Γ₈⊗(e + t₂) Jahn–Teller model with anharmonicity: lowest level of a sector

An electronic quartet is coupled to five degenerate vibrations aᵢ through Hermitian 4×4 matrices with ΓᵢΓₖ + ΓₖΓᵢ = 2δᵢₖ. Their number of quanta, N = Σaᵢ†aᵢ, has no cut-off, and in units of one quantum
H = N + 0.1N(N − 1) + 0.2ΣᵢΓᵢ(aᵢ + aᵢ†).
Enclose the lowest energy E among the states that H connects to a state with no quanta.

Bounds are rounded outwards (lower ones down, upper ones up). Gaps, misses and percentage errors come from the printed numbers.

With A = ΣΓᵢaᵢ, anticommutation gives AA† + A†A = 2N + 5. So repeated A† generates a chain from N = 0, along which A†A takes the values 0, 5, 2, 7, 4, …. In this chain d(n) = ⟨n|H|n⟩ and β(n) = ⟨n−1|H|n⟩², counting sites from 0.
d(2j) = 2j + 0.1(2j)(2j−1) = 0.4j² + 1.8j, β(2j) = 0.04(2j).
d(2j+1) = (2j+1) + 0.1(2j+1)(2j) = 0.4j² + 2.2j + 1, β(2j+1) = 0.04(2j+5).
Thus d = 0, 1, 2.2, 3.6, 5.2, 7, 9, 11.2, … and β = 0, 0.2, 0.08, 0.28, 0.16, 0.36, 0.24, 0.44, ….

For any weight q > 0, a link can lower the energy by at most qψ(n)² + (β/q)ψ(n−1)², by a completed square. So H ≥ diag R, with R(n) = d(n) − q(n) − β(n+1)/q(n+1) and q(0) = 0. The weights q(2j) = 0.2(2j) and q(2j+1) = 0.2(2j+5) give
R(2j) = 0.4j² + 1.8j − 0.2(2j) − 0.2 = 0.4j² + 1.4j − 0.2,
R(2j+1) = 0.4j² + 2.2j + 1 − 0.2(2j+5) − 0.2 = 0.4j² + 1.8j − 0.2.
So R = −0.2, −0.2, 1.6, 2, 4.2, … and E ≥ R(0) = −0.2.

Now keep sites 0 to 3 exact. For the tail, q(2j) = 2j and q(2j+1) = 0.5(2j+5) give
R(2j) = 0.4j² + 1.8j − 2j − 0.08 = 0.4j² − 0.2j − 0.08,
R(2j+1) = 0.4j² + 2.2j + 1 − 0.5(2j+5) − 0.04 = 0.4j² + 1.2j − 1.54.
Beyond site 3, R(n) ≥ R(4) = 1.12 ≥ x = −0.1755, so there the pivots of H − x, eliminated inwards by p(n) = d(n) − x − β(n+1)/p(n+1), are at least q(n). From q(4) = 4, rounding down:
p(3): 3.7755 − 0.16/4 → 3.7355
p(2): 2.3755 − 0.28/3.7355 → 2.3005
p(1): 1.1755 − 0.08/2.3005 → 1.1407
p(0): 0.1755 − 0.2/1.1407 → 0.0001
All are positive, so E ≥ −0.1755. The state ψ = (100, −39, 5, −1) has Σψ² = 11547 and Σdψ² = 1521 + 55 + 3.6 = 1579.6, and the links subtract 2(3900√0.2 + 195√0.08 + 5√0.28) ≥ 3603.8, so ⟨H⟩ ≤ (1579.6 − 3603.8)/11547 ≤ −0.1753.

The coupling lowers the level by S = d(0) − E ≈ 0.175. Each row is a separate certificate, whose pivots keep more digits than the worked ones.
last site kept | lower (pivots) | upper (chain cut there) | gap/S | time
1 | −0.1761 | −0.1708 | 0.030 | 3 ms
2 | −0.17537 | −0.17520 | 9.7e-4 | 3 ms
3 | −0.1753504 | −0.1753487 | 9.7e-6 | 3 ms
4 | −0.175349965 | −0.175349946 | 1.1e-7 | 3 ms

The bound −0.2 misses by 14% of S, of which 15% is ⟨R⟩ − R(0) and 85% the dropped squares. Uncertified, ⟨N⟩ ≈ 0.137.

Second-order perturbation theory about site 0 gives 0 − 0.2/1 ≈ −0.2000, which is too low by 14% of S. Fourth order adds (0.2/1²)(0.2/1 − 0.08/2.2) ≈ 0.0327, and the sum, −0.1673, is too high by 4.6% of S.

With the couplings scaled by λ, new round weights, and the miss and S taken from each row's upper bound:
λ | bound from the least R | E | its miss/S
0.25 | −0.012500 | [−0.012375, −0.012374] | 1.0%
0.5 | −0.05000 | [−0.04812, −0.04811] | 3.9%
1.5 | −0.36000 | [−0.35238, −0.35237] | 2.2%
2 | −0.6400 | [−0.5593, −0.5592] | 14%
3 | −1.1250 | [−1.0261, −1.0260] | 9.6%